Temple's bound by hand for the lowest Pᵉ level of charges −3, −1, +7 with masses 1, 1, ∞

Particles 1, 2 and 3 have charges −3, −1, +7 and masses 1, 1, ∞, and move in continuous space. With ħ = 1,
H = p₁²/2 + p₂²/2 − 21/r₁ − 7/r₂ + 3/r₁₂,
where r₁ and r₂ are measured from particle 3.
The Pᵉ sector has L = 1 and even parity. It has no s orbitals, so its continuum starts at E∞ = −55.125, the 2p energy of the pair (1, 3). Enclose its lowest level E₁ with a single exponential, relative to the binding energy B = E∞ − E₁.

Bounds are rounded outwards (lower ones down, upper ones up). Gaps and the final percentages come from the printed numbers.

The next level. Removing the positive term 3/r₁₂ lowers the first levels to −61.25 (2p2p), −57.847… (2p3p), −56.656… (2p4p) and −56.105 (2p5p). On 2p2p, 2p3p and 2p4p, r₁₂ has the matrix D ≈ [0.7592, −0.2424, −0.1000; −0.2424, 1.806, −0.5313; −0.1000, −0.5313, 3.297], and by Cauchy–Schwarz 1/r₁₂ is at least the operator that is D⁻¹ on them and 0 elsewhere (Bazley's projection). Adding 3D⁻¹ to their energies gives [−57.068, 0.628, 0.228; 0.628, −56.009, 0.315; 0.228, 0.315, −55.688], with eigenvalues −57.363, −56.083 and −55.319. 2p5p and the higher states stay put, so, rounding down, E₂ ≥ −56.11. With no level in between, (H − E₁)(H + 56.11) ≥ 0, which is Temple's E₁ ≥ ⟨H⟩ − σ²/(−56.11 − ⟨H⟩) for a state with ⟨H⟩ < −56.11 and variance σ².

An uncorrelated function. Take φ = A exp(−10.5r₁ − r₂), with wⱼ = xⱼ + iyⱼ, A = w₁z₂ − z₁w₂ and θᵢ the angle at particle i:
Hφ/φ = −55.625 − 5/r₂ + 3/r₁₂.
Here ⟨1/r₂⟩ = 0.5 and ⟨1/r₁₂⟩ ≈ 0.49565, so ⟨H⟩ ≈ −55.6250 − 2.5000 + 1.4870 = −56.638. Also ⟨1/r₁₂²⟩ ≈ 0.32518, ⟨1/r₂²⟩ = 1/3 and ⟨1/(r₂r₁₂)⟩ ≈ 0.32636. The covariances of 1/r₂ and 1/r₁₂ are
[0.083333, 0.078535; 0.078535, 0.079511].
Weighted by the coefficients in Hφ/φ, the diagonal gives 2.0833 + 0.7156 and the cross terms −2.3561, so σ² ≈ 0.4428. Subtracting 0.4428/0.528 gives −57.477 ≤ E₁ ≤ −56.638.

For scale, a separate calculation with 91 Hylleraas terms gives −57.24437 ≤ E₁ ≤ −57.24349, whose upper end gives B ≈ 2.12. These are several choices of exp(−αr₁ − βr₂ + γr₁₂), some tuned on a coarse grid:
choice | α, β, γ | E₁ ≤ | σ² | E₁ ≥ | gap/B
hydrogenic | 10.5, 3.5, 0 | −56.435 | 6.455 | −76.3 | 9.4
tuned for ⟨H⟩ at γ = 0 | 10.5, 2.2, 0 | −57.2299 | 0.679 | −57.837 | 0.29
tuned for Temple at γ = 0 | 10.5, 1, 0 | −56.638 | 0.4428 | −57.477 | 0.40
tuned for ⟨H⟩ | 10.5, 2.2, 0.05 | −57.234 | 0.459 | −57.643 | 0.19
tuned for Temple | 10.5, 1, 0 | −56.638 | 0.4428 | −57.477 | 0.40
exact cusps | 10.5, 3.5, 0.75 | −56.860 | 10.92 | −71.5 | 6.9

One more term, ψ = (1 + t f) A exp(−10.5r₁ − r₂), with t chosen for the lower bound:
f | t | E₁ ≤ | σ² | E₁ ≥ | gap/B
r₁₂ | 0.022 | −56.616 | 0.425 | −57.456 | 0.40
(r₁₂ − r₂) | 0.022 | −56.638 | 0.4319 | −57.456 | 0.39
The table leaves out f = r₁₂², r₁r₂ cos θ₃, (r₁ − r₂)², r₁r₂, r₁, r₂ and r₂², each of which removes under 3% of the lower bound's error. For f = r₁₂, in Lehmann's form, E₁ ≥ −56.11 + ‖(H + 56.11)ψ‖²/⟨ψ|H + 56.11|ψ⟩ ≈ −56.11 − (0.7217 + 1.226t + 22.79t²)/(0.5281 + 1.651t + 0.4590t²), which at t = 0.022 is at least −57.456.

Measured from −57.24349, that function's upper bound is 30% of B higher and its lower bound 10% lower, against 190% without repulsion. Bazley's small matrix itself gives E₁ ≥ −57.37, which is 6.0% lower, and so beats every Temple bound from these one- and two-term functions.